7 + 3 + 2 unequal charges on the sphere S² with the Riesz repulsion 1/r²

12 classical particles lie on the unit sphere in ℝ³: 7 of kind A with charge q = 1, 3 of kind B with charge q = 2 and 2 of kind C with charge q = 10. A pair at chord distance r has the energy qq′ times 1/r². Enclose the lowest total energy E₀.

Bounds are rounded outwards (lower ones down, upper ones up). Unless stated otherwise, gaps come from the printed bounds, and shares of the gap are rounded so that they add up.

With t = x·y = 1 − r²/2, two unit charges have f(t) = 1/(2 − 2t). The zonal polynomials of S² are P₁ = t, P₂ = (3t² − 1)/2, P₃ = (5t³ − 3t)/2, P₄ = (35t⁴ − 30t² + 3)/8, … By the addition theorem, Σ_ij z_i z_j P_k(t_ij) ≥ 0 for any weights z.

First take z = q. Then any h = Σ c_k P_k ≤ f with c₁, c₂, … ≥ 0 gives E₀ ≥ [1089c₀ − 219h(1)]/2, as Σq = 33 and Σq² = 219. That is the Delsarte–Yudin problem for M = 363/73 ≈ 4.973 equal particles. If their low multipoles vanished, a particle's partners would have Σ t^j = M⟨t^j⟩ − 1, with the uniform average ⟨t^j⟩, that is −1, 0.6575, −1, … The best h of degree m touches f at the nodes t of their Gauss or Radau rule, with weights w, and proves 109.5 Σ w f. The table uses the unrounded t and w.
m | t (w) | f(t) | lower bound
1 | −0.252 (3.97) | 0.3994 | 173.7
2 | −1 (0.61), −0.115 (3.36) | 0.2500, 0.4483 | 181.7

A single h touches f at the same t for all pairs, whatever their charges. Instead give pairs of the kinds a and b their own h_ab = c_ab + Σ G_k[a, b] P_k ≤ f. If the matrices G_k are positive semidefinite, each multipole term T_k = ½ Σ_ij q_i q_j G_k[a_i, a_j] P_k(t_ij) is nonnegative, and E is a constant plus Σ_pairs qq′(f − h_ab) + Σ T_k. A certificate of degree 3, checked in interval arithmetic, is
h_AA = 0.743 + 1.085 P₁ + 0.894 P₂ + 0.504 P₃
h_AB = 0.7446 + 0.986 P₁ + 0.735 P₂ + 0.347 P₃
h_AC = 0.6332 + 0.595 P₁ + 0.267 P₂ + 0.056 P₃
h_BB = 0.7304 + 0.898 P₁ + 0.606 P₂ + 0.24 P₃
h_BC = 0.6094 + 0.541 P₁ + 0.22 P₂ + 0.039 P₃
h_CC = 0.5028 + 0.327 P₁ + 0.08 P₂ + 0.007 P₃
The G_k pass an exact positivity test, with determinants 1.4×10⁻⁶, 1.9×10⁻⁷, 3.3×10⁻⁷. The constant is qq′c_ab for each pair, less ½q² Σ_k G_k[a, a] for each particle:
E₀ ≥ 21 × 0.743 + 42 × 0.7446 + 140 × 0.6332 + 12 × 0.7304 + 120 × 0.6094 + 100 × 0.5028 − 3.5 × 2.483 − 6 × 1.744 − 100 × 0.414 = 207.1425.

Semidefinite programs give the best certificates. The middle columns are the dual optimum's nearest shell with at least 0.05 partners, as t (partners), and are uncertified.
degree | A around A | A around B | A around C | B around B | B around C | C around C | lower bound | seconds
1 | 0.107 (6) | 0.075 (7) | −0.181 (7) | 0.042 (2) | −0.223 (3) | −0.561 (1) | 181.1 | 0.06
2 | 0.434 (4.41) | 0.387 (5.49) | 0.009 (5.84) | 0.336 (0.84) | −0.073 (3) | −0.735 (1) | 199.1 | 0.1
3 | 0.618 (3.78) | 0.549 (2.57) | 0.044 (6.31) | 0.472 (2) | −0.062 (2.64) | −0.753 (1) | 207.33 | 0.1
4 | 0.662 (2.88) | 0.586 (2.14) | 0.152 (5.58) | 0.502 (1.74) | −0.005 (2.3) | −0.511 (0.33) | 211.14 | 0.1
5 | 0.691 (1.86) | 0.602 (2.31) | 0.214 (5.41) | 0.504 (1.59) | 0.031 (1.89) | −0.883 (1) | 212.762 | 0.2
9 | 0.683 (1.72) | 0.607 (2.53) | 0.224 (5.24) | 0.505 (1.34) | 0.034 (1.93) | −0.889 (1) | 212.894 | 0.4
16 | 0.683 (1.72) | 0.607 (2.53) | 0.224 (5.24) | 0.505 (1.34) | 0.034 (1.93) | −0.889 (1) | 212.894 | 0.8

The best of 800 numerical descents (point group Cs) has its nearest pairs in these ranges (up to four in a row).
pairs | t (partners) | energy of all such pairs
A around A | 0.73 to 0.66 (1.43), 0.29 (0.57), −0.01 (0.29), −0.13 to −0.18 (0.86) | 14.860
A around B | 0.68 to 0.58 (3), 0.47 (0.67), −0.17 to −0.21 (1.33), −0.82 to −0.87 (2) | 33.726
A around C | 0.27 to 0.21 (4.5), −0.49 (2), −0.69 (0.5) | 74.457
B around B | −0.2 (1.33), −0.91 (0.67) | 4.368
B around C | 0.07 to 0.03 (2.5), −0.52 (0.5) | 59.381
C around C | −0.89 (1) | 26.507
So 212.894 ≤ E₀ ≤ 213.299. Relative to the upper bound, the gap is 15% with a single h of degree 2, and with matrices 15% at degree 1, 6.7% at 2, 2.8% at 3, 1.0% at 4, 0.25% at 5, 0.19% at 9 and 0.19% at 16.

From unrounded values, the last gap comes from f − h on AB pairs (28%), f − h on AA pairs (18%), T₁ (14%), f − h on AC pairs (11%) and other terms, each no larger (29% in all). In the degree-16 certificate, the top eigenvectors of G₁, G₂, …, times the charges, weight a C 4.9, 2.5, 0.55, −0.9, −1.38, −0.52 times as much as an A, against the charge ratio 10.